The order of the levels of the Cornell potential for strangeonium

In the continuum in three dimensions, H = −2∇² + V(r), in GeV and GeV⁻¹, for two quarks of mass 0.5, with V(r) = −0.6/r + 0.15r. A level's label starts with its number of radial nodes plus one. In what order do the lowest levels come, and how short a proof does each step have?

Bounds are rounded outwards (lower ones down, upper ones up), and each staircase's heights away from the curve that it bounds, sometimes with an extra margin. Gaps between levels come from the printed numbers.

At a fixed energy ε, w = √r times the radial function obeys w″ = Qw in the variable ln r, with Q = (ℓ + ½)² + 0.5r²(V − ε). By Sturm's theorem its zeros count the sector's levels below ε, and raising Q can only remove zeros. So a staircase above Q can prove that one level is below ε, and a staircase below Q that the next is above. The table lists consecutive levels from a validated integration, with the running number of states, not counting spin. It then gives the uncertified kinetic energy, the gap to the next level, between the middles of their intervals and relative to the lower one's kinetic energy, a separating ε, and the fewest steps found for the two staircases, with at most 60 each and round radii.

level | E between | states | ⟨T⟩ | gap | ε | steps
1s | 0.6020 and 0.6021 | 1 | 0.367 | 125% | 0.9 | 5 + 3
1p | 1.0618 and 1.0619 | 4 | 0.446 | 54% | 1.18 | 9 + 13
2s | 1.3011 and 1.3012 | 5 | 0.539 | 20% | 1.36 | 33 + 11
1d | 1.4111 and 1.4112 | 10 | 0.538 | 41% | 1.48 | 13 + 8
2p | 1.6312 and 1.6313 | 13 | 0.616 | 14% | 1.69 | 28 + 22
1f | 1.7149 and 1.7150 | 20 | 0.627 | 20% | 1.75 | 21 + 28
3s | 1.8412 and 1.8413 | 21 | 0.697 | 11% | – | none found
2d | 1.9176 and 1.9177 | 26 | 0.696 | 11% | 1.97 | 28 + 24
1g | 1.9910 and 1.9911 | 35 | 0.711 | – | – | –

Three of these pairs of staircases are written out below. On a step of height ±k², let a be k times its length in ln r. Then y = w′/w becomes k(y + k tanh a)/(k + y tanh a) for +k², and k(y − k tan a)/(k + y tan a) for −k². A finite first step starts w at y = k, and the last step adds a zero if it's entered with y < −k. A wall is an infinitely high step, which starts w at zero or ends the count. Each row gives the radius where a step ends, its height (proved in interval arithmetic), a, the new y and the zeros so far. The proof itself uses unrounded a and y.

For 1p < 1.18, Q = 2.25 − 0.3r − 0.59r² + 0.075r³, and a staircase above Q must give at least one zero:
r | height | a | y | zeros
1.8 | 2.26 | – | 1.503 | 0
2.65 | 0.24 | 0.1895 | 1.013 | 0
3.4 | −1.29 | 0.2831 | 0.5420 | 0
4.2 | −2.64 | 0.3433 | −0.03469 | 0
6.6 | −3.86 | 0.8880 | −2.505 | 0
7.7 | −0.8 | 0.1379 | −4.300 | 0
9.2 | 7.96 | 0.5022 | −10.20 | 0
12.5 | 52.8 | 2.227 | 8.346 | 1
∞ | wall | – | – | 1

For 2s > 1.18, Q = 0.25 − 0.3r − 0.59r² + 0.075r³, and a staircase below Q must give at most one zero:
r | height | a | y | zeros
0.265 | 0.13 | – | 0.3606 | 0
0.5 | −0.04 | 0.1270 | 0.2723 | 0
0.77 | −0.3 | 0.2365 | 0.1253 | 0
1.05 | −0.63 | 0.2462 | −0.07129 | 0
1.35 | −1.05 | 0.2575 | −0.3475 | 0
1.7 | −1.6 | 0.2916 | −0.7926 | 0
2.1 | −2.29 | 0.3198 | −1.565 | 0
2.75 | −3.48 | 0.5031 | −4.814 | 0
7.3 | −6.77 | 2.540 | −1.334 | 1
8.5 | −4.21 | 0.3123 | −2.527 | 1
9.6 | 1.13 | 0.1294 | −3.444 | 1
11.5 | 9.35 | 0.5522 | −4.394 | 1
∞ | 32.83 | – | k ≈ 5.730 | 1

For 2s < 1.36, Q = 0.25 − 0.3r − 0.68r² + 0.075r³, and a staircase above Q must give at least two zeros:
r | height | a | y | zeros
0.19 | 0.26 | – | 0.5099 | 0
0.37 | 0.17 | 0.2748 | 0.4660 | 0
0.5 | 0.05 | 0.06733 | 0.4219 | 0
0.64 | −0.06 | 0.06047 | 0.3686 | 0
0.79 | −0.2 | 0.09417 | 0.3028 | 0
0.92 | −0.37 | 0.09267 | 0.2354 | 0
1.05 | −0.54 | 0.09713 | 0.1588 | 0
1.15 | −0.72 | 0.07719 | 0.09187 | 0
1.3 | −0.88 | 0.1150 | −0.01631 | 0
1.45 | −1.12 | 0.1156 | −0.1394 | 0
1.6 | −1.38 | 0.1156 | −0.2797 | 0
1.75 | −1.66 | 0.1155 | −0.4402 | 0
1.9 | −1.95 | 0.1148 | −0.6240 | 0
2.1 | −2.26 | 0.1505 | −0.9091 | 0
2.3 | −2.68 | 0.1489 | −1.260 | 0
2.5 | −3.12 | 0.1473 | −1.702 | 0
2.85 | −3.57 | 0.2476 | −2.822 | 0
4.2 | −4.39 | 0.8125 | 11.94 | 1
4.7 | −7.44 | 0.3068 | 4.640 | 1
5.2 | −8.39 | 0.2928 | 2.540 | 1
5.7 | −9.15 | 0.2777 | 1.354 | 1
6.8 | −9.65 | 0.5482 | −0.4290 | 1
7.3 | −9 | 0.2129 | −1.112 | 1
7.7 | −8.13 | 0.1521 | −1.647 | 1
8.2 | −6.58 | 0.1614 | −2.306 | 1
8.7 | −4.44 | 0.1247 | −2.979 | 1
9.3 | −1.02 | 0.06735 | −3.804 | 1
9.8 | 2.6 | 0.08444 | −4.577 | 1
10.5 | 8.96 | 0.2065 | −5.762 | 1
11.5 | 20.94 | 0.4163 | −7.855 | 1
13 | 46.21 | 0.8334 | −15.21 | 1
16.5 | 147.08 | 2.891 | 12.81 | 2
∞ | wall | – | – | 2

For 1d > 1.36, Q = 6.25 − 0.3r − 0.68r² + 0.075r³, and a staircase below Q must give no zeros:
r | height | a | y | zeros
2.45 | 2.53 | – | 1.591 | 0
3.2 | 0.78 | 0.2359 | 1.267 | 0
3.8 | −0.6 | 0.1331 | 0.9541 | 0
4.4 | −1.85 | 0.1994 | 0.5949 | 0
5 | −2.88 | 0.2169 | 0.2050 | 0
7.7 | −3.88 | 0.8505 | −1.823 | 0
8.6 | −2.14 | 0.1617 | −2.588 | 0
9.6 | 1.08 | 0.1143 | −3.447 | 0
11 | 7.05 | 0.3615 | −4.593 | 0
14 | 20.49 | 1.092 | −5.154 | 0
∞ | 74.56 | – | k ≈ 8.635 | 0

For 1d < 1.48, Q = 6.25 − 0.3r − 0.74r² + 0.075r³, and a staircase above Q must give at least one zero:
r | height | a | y | zeros
2.2 | 6.26 | – | 2.502 | 0
3 | 2.81 | 0.5199 | 1.928 | 0
3.6 | 0.72 | 0.1547 | 1.526 | 0
4.1 | −0.92 | 0.1247 | 1.172 | 0
4.6 | −2.25 | 0.1726 | 0.8013 | 0
5.2 | −3.48 | 0.2287 | 0.3337 | 0
5.8 | −4.77 | 0.2385 | −0.1902 | 0
7.7 | −5.69 | 0.6759 | −2.247 | 0
8.6 | −3.35 | 0.2023 | −3.505 | 0
9.6 | 1.53 | 0.1361 | −5.411 | 0
11 | 13.24 | 0.4953 | −11.76 | 0
14.5 | 74.97 | 2.392 | 9.668 | 1
∞ | wall | – | – | 1

For 2p > 1.48, Q = 2.25 − 0.3r − 0.74r² + 0.075r³, and a staircase below Q must give at most one zero:
r | height | a | y | zeros
1.25 | 0.8 | – | 0.8944 | 0
1.95 | −0.6 | 0.3445 | 0.4359 | 0
2.55 | −2.1 | 0.3888 | −0.1403 | 0
3.1 | −3.6 | 0.3706 | −0.9035 | 0
4 | −6 | 0.6244 | −3.634 | 0
9.5 | −10.5 | 2.803 | −1.787 | 1
11.5 | −3.1 | 0.3364 | −3.724 | 1
∞ | 14.9 | – | k ≈ 3.860 | 1